4-state clock chain, with J₁, J₂ and J₃

An infinite chain has angles φ that are multiples of 90°. The energy is the sum over i of w = J₁·cos(φᵢ − φᵢ₋₁) + J₂·cos(φᵢ − φᵢ₋₂) + J₃·cos(φᵢ − φᵢ₋₃). Bound the least energy per site, E₀, over all sequences, for (J₁, J₂, J₃) = (−1, −1, 2), (5, 1, −1) and (−1, −1, 1).

Only the turns φᵢ − φᵢ₋₁ matter. Write each as a digit, in units of 90°. A sequence is a walk v → v′ on 16 states, the last two symbols, and w(x) is the cost of appending x. For any function u, u(v′) − u(v) telescopes, so E₀ ≥ min [w + u(v′) − u(v)] over all steps. Any cycle's mean cost is an upper bound, and the best u reaches the minimum mean cycle.

For (−1, −1, 2), no step is cheaper than appending 0 to 20, so E₀ ≥ −1 − 1 − 2 = −4. Howard's policy iteration chooses one step p from each state, at first the cheapest. It keeps the best cycle, reroutes the states that miss it, and solves u(v) = w − (cycle mean) + u(v′) along p. The next round takes the steps of least w + u(v′). The table gives each round's p, after rerouting, and its u.

v | w(0) | w(1) | w(2) | w(3) | p₁ | u₁
00 | 0 | 0 | 0 | 0 | 2 | 4
01 | −1 | −1 | 1 | 1 | 2 | 3
02 | −2 | 0 | 2 | 0 | 3 | 2
03 | −1 | 1 | 1 | −1 | 3 | 3
10 | −2 | −2 | 2 | 2 | 1 | 3
11 | −3 | 1 | 3 | −1 | 0 | 2
12 | 0 | 2 | 0 | −2 | 3 | 0
13 | 1 | −1 | −1 | 1 | 1 | 2
20 | −4 | 0 | 4 | 0 | 0 | 2
21 | −1 | 3 | 1 | −3 | 3 | 1
22 | 2 | 0 | −2 | 0 | 3 | 2
23 | −1 | −3 | 1 | 3 | 1 | 0
30 | −2 | 2 | 2 | −2 | 3 | 3
31 | 1 | 1 | −1 | −1 | 2 | 1
32 | 0 | −2 | 0 | 2 | 1 | 1
33 | −3 | −1 | 3 | 1 | 1 | 2

Round 1: repeating (312) gives E₀ ≤ −2. Take u = u₁. Then no excess Δ = w + u(v′) − u(v) + 2 is negative:

v | u | Δ(0) | Δ(1) | Δ(2) | Δ(3)
00 | 4 | 2 | 1 | 0 | 1
01 | 3 | 1 | 0 | 0 | 2
02 | 2 | 0 | 1 | 4 | 0
03 | 3 | 1 | 1 | 1 | 0
10 | 3 | 1 | 0 | 3 | 4
11 | 2 | 0 | 3 | 3 | 1
12 | 0 | 4 | 5 | 4 | 0
13 | 2 | 4 | 0 | 0 | 3
20 | 2 | 0 | 3 | 6 | 3
21 | 1 | 3 | 6 | 2 | 0
22 | 2 | 4 | 1 | 0 | 0
23 | 0 | 4 | 0 | 4 | 7
30 | 3 | 1 | 4 | 3 | 0
31 | 1 | 5 | 4 | 0 | 2
32 | 1 | 3 | 0 | 3 | 3
33 | 2 | 0 | 0 | 4 | 3

Δ vanishes along 22 → 22, which repeats (2), so E₀ = J₂ − J₁ − J₃ = −2. The only other such cycles, (002), (011), (033), (123) and (132), share no state with it or each other, so there is no residual entropy. Now vary J₂ alone. As E₀ is concave, certificates at the crossings and limits (not shown) prove the whole table.

a ground state | E₀ | range
(2) | J₂ − 1 | J₂ ≤ −1
(002) | (−7 − J₂)/3 | −1 ≤ J₂ ≤ 7/2
(1) | −J₂ | J₂ ≥ 7/2

For (5, 1, −1), no step is cheaper than appending 2 to 20, so E₀ ≥ −5 − 1 − 1 = −7.

v | w(0) | w(1) | w(2) | w(3) | p₁ | u₁
00 | 5 | 0 | −5 | 0 | 2 | −4
01 | 5 | 0 | −5 | 0 | 2 | −3
02 | 5 | 0 | −5 | 0 | 2 | −2
03 | 5 | 0 | −5 | 0 | 2 | −3
10 | 6 | 1 | −6 | −1 | 2 | −5
11 | 6 | −1 | −6 | 1 | 2 | −4
12 | 4 | −1 | −4 | 1 | 2 | −1
13 | 4 | 1 | −4 | −1 | 2 | −2
20 | 7 | 0 | −7 | 0 | 2 | −6
21 | 5 | −2 | −5 | 2 | 2 | −3
22 | 3 | 0 | −3 | 0 | 2 | 0
23 | 5 | 2 | −5 | −2 | 2 | −3
30 | 6 | −1 | −6 | 1 | 2 | −5
31 | 4 | −1 | −4 | 1 | 2 | −2
32 | 4 | 1 | −4 | −1 | 2 | −1
33 | 6 | 1 | −6 | −1 | 2 | −4

Round 1: repeating (2) gives E₀ ≤ −3. Take u = u₁. Then no excess Δ = w + u(v′) − u(v) + 3 is negative:

v | u | Δ(0) | Δ(1) | Δ(2) | Δ(3)
00 | −4 | 8 | 4 | 0 | 4
01 | −3 | 6 | 2 | 0 | 4
02 | −2 | 4 | 2 | 0 | 2
03 | −3 | 6 | 4 | 0 | 2
10 | −5 | 10 | 6 | 0 | 4
11 | −4 | 8 | 2 | 0 | 6
12 | −1 | 2 | 0 | 0 | 2
13 | −2 | 4 | 4 | 0 | 0
20 | −6 | 12 | 6 | 0 | 6
21 | −3 | 6 | 0 | 0 | 6
22 | 0 | 0 | 0 | 0 | 0
23 | −3 | 6 | 6 | 0 | 0
30 | −5 | 10 | 4 | 0 | 6
31 | −2 | 4 | 0 | 0 | 4
32 | −1 | 2 | 2 | 0 | 0
33 | −4 | 8 | 6 | 0 | 2

Δ vanishes along 22 → 22, which repeats (2), so E₀ = J₂ − J₁ − J₃ = −3. Other cycles, such as (12), (23), (022) and (112), have no excess either. In all, 16 steps on 9 states lie on such cycles. The largest eigenvalue of their adjacency matrix is the root 2.1479 of x³ − x² − 2x − 1, whose logarithm, 0.764, is the residual entropy per site. Now vary J₂ alone.

a ground state | E₀ | range
(2) | J₂ − 4 | J₂ ≤ 1
(022) | (−8 − J₂)/3 | 1 ≤ J₂ ≤ 4
(1) | −J₂ | J₂ ≥ 4

For (−1, −1, 1), no step is cheaper than appending 0 to 20, so E₀ ≥ −1 − 1 − 1 = −3.

v | w(0) | w(1) | w(2) | w(3) | p₁ | u₁
00 | −1 | 0 | 1 | 0 | 0 | 0
01 | −1 | 0 | 1 | 0 | 0 | −1
02 | −1 | 0 | 1 | 0 | 0 | −2
03 | −1 | 0 | 1 | 0 | 0 | −1
10 | −2 | −1 | 2 | 1 | 0 | −1
11 | −2 | 1 | 2 | −1 | 0 | −2
12 | 0 | 1 | 0 | −1 | 0 | −1
13 | 0 | −1 | 0 | 1 | 0 | 0
20 | −3 | 0 | 3 | 0 | 0 | −2
21 | −1 | 2 | 1 | −2 | 0 | −1
22 | 1 | 0 | −1 | 0 | 0 | 0
23 | −1 | −2 | 1 | 2 | 0 | −1
30 | −2 | 1 | 2 | −1 | 0 | −1
31 | 0 | 1 | 0 | −1 | 3 | 0
32 | 0 | −1 | 0 | 1 | 1 | −1
33 | −2 | −1 | 2 | 1 | 0 | −2

Round 1: repeating (0) gives E₀ ≤ −1. Take u = u₁. Then no excess Δ = w + u(v′) − u(v) + 1 is negative:

v | u | Δ(0) | Δ(1) | Δ(2) | Δ(3)
00 | 0 | 0 | 0 | 0 | 0
01 | −1 | 0 | 0 | 2 | 2
02 | −2 | 0 | 2 | 4 | 2
03 | −1 | 0 | 2 | 2 | 0
10 | −1 | 0 | 0 | 2 | 2
11 | −2 | 0 | 2 | 4 | 2
12 | −1 | 0 | 2 | 2 | 0
13 | 0 | 0 | 0 | 0 | 0
20 | −2 | 0 | 2 | 4 | 2
21 | −1 | 0 | 2 | 2 | 0
22 | 0 | 0 | 0 | 0 | 0
23 | −1 | 0 | 0 | 2 | 2
30 | −1 | 0 | 2 | 2 | 0
31 | 0 | 0 | 0 | 0 | 0
32 | −1 | 0 | 0 | 2 | 2
33 | −2 | 0 | 2 | 4 | 2

Δ vanishes along 00 → 00, which repeats (0), so E₀ = J₁ + J₂ + J₃ = −1. Other cycles, such as (2), (01), (03) and (13), have no excess either. In all, 25 steps on 16 states lie on such cycles. The largest eigenvalue of their adjacency matrix is the root 2.1479 of x³ − x² − 2x − 1, whose logarithm, 0.764, is the residual entropy per site. Now vary J₂ alone.

a ground state | E₀ | range
(0) | J₂ | J₂ ≤ −1
(002) | (−4 − J₂)/3 | −1 ≤ J₂ ≤ 2
(1) | −J₂ | J₂ ≥ 2